Barta's bound for the XY model on a 10-site fragment of the simple cubic lattice

For 10 spins 1/2, H = Σ (SᵢˣSⱼˣ + SᵢʸSⱼʸ) over 14 bonds: 1–2, 1–3, 1–6, 2–4, 3–4, 3–7, 4–5, 4–8, 5–10, 6–7, 7–8, 7–9, 8–10, 9–10. Bound the lowest energy E with total Sᶻ = 0, and the step from E to the lowest energy with Sᶻ = 1.

Bounds are rounded outwards (lower ones down, upper ones up) unless marked “about”, and the stars' minima are rounded down. Errors and the step's range come from the printed bounds.

Rotating the sublattice {1,4,7,10} by π about z (Marshall) makes every exchange element −1/2, so E ≥ min Hψ/ψ for any ψ > 0 on the 252 configurations with 5 spins down. If a counts antiparallel bonds, ψ = 1 has Hψ/ψ = −0.5a. As a is at most 12 and averages 14×2×5×5/(10×9) = 70/9, −6 ≤ E ≤ −3.888.

Take ψ = tᵃ with t = 1.13. Exchanging an antiparallel bond's spins adds −½t^(the change in a) to the diagonal energy. The worst configuration at each a:
a | configurations | down spins of the worst | Hψ/ψ
12 | 8 | {2,3,5,6,8} | −½(t⁻¹ + 2t⁻² + 4t⁻³ + 3t⁻⁴ + 2t⁻⁵) ≥ −4.075
11 | 8 | {1,4,5,7,9} | −½(2t + 2t⁻¹ + 2t⁻² + 4t⁻³ + t⁻⁴) ≥ −4.491
10 | 20 | {1,2,5,7,8} | −½(4 + 4t⁻¹ + 2t⁻²) ≥ −4.554
9 | 40 | {2,5,6,7,8} | −½(t³ + t² + t + 1 + 3t⁻¹ + 2t⁻²) ≥ −4.536
8 | 60 | {1,3,4,5,9} | −½(2t³ + 2t + 2 + 2t⁻¹) ≥ −4.458
7 | 64 | {2,4,6,7,8} | −½(t⁴ + 2t² + 4t) ≥ −4.353
6 | 36 | {2,3,4,7,8} | −½(2t⁴ + 3t² + t) ≥ −4.111
5 | 8 | {1,2,4,5,6} | −½(t⁴ + 2t³ + t² + t) ≥ −3.462
4 | 8 | {1…5} | −½(2t⁵ + 2t³) ≥ −3.286
So E ≥ −4.554. Raising t worsens the row a = 9, and lowering it a = 10. Numerically, those values of a hold 22% and 16% of the true state's weight.

For comparison, a star of d bonds with Sᶻ = m has its lowest level at −Δ/4 − ½√((d+1)²/4 + (Δ² − 1)m²) if |m| ≤ (d − 1)/2, where Δ = 0 is the zz coupling. Its polarized states, at Δd/4, lie higher. H is the sum of the stars of 3 and 4 bonds around {1,4,7,10}, with the minima −4/4 and −½√(2.5² − 1×0.5²), so E ≥ −2×1 − 2×1.225 = −4.45.

The eigenvector certifies −4.16700 ≤ E ≤ −4.16699. Barta's and Rayleigh's bounds, each optimized, with parameters counted after symmetry and errors relative to that upper end:
  tᵃ (1 parameter): −4.540 (9.0%) and −4.121 (1.1%)
  a factor per bond (4 parameters): −4.466 (7.2%) and −4.135 (0.77%)
  + pairs at distance 2 (11 parameters): −4.229 (1.5%) and −4.1650 (0.048%)
  + all pairs (12 parameters): −4.221 (1.3%) and −4.1655 (0.036%)
Rayleigh's best t is about 1.164, and at its unrounded value Barta's bound is about −4.60.

With 4 spins down, such functions give [−4.102, −4.0071]. So by them alone the step lies between −4.102 + 4.1655 = 0.0635 and −4.0071 + 4.221 = 0.2139. That sector's eigenvector certifies [−4.01144, −4.01143], and the two eigenvectors narrow the difference to [0.15555, 0.15557].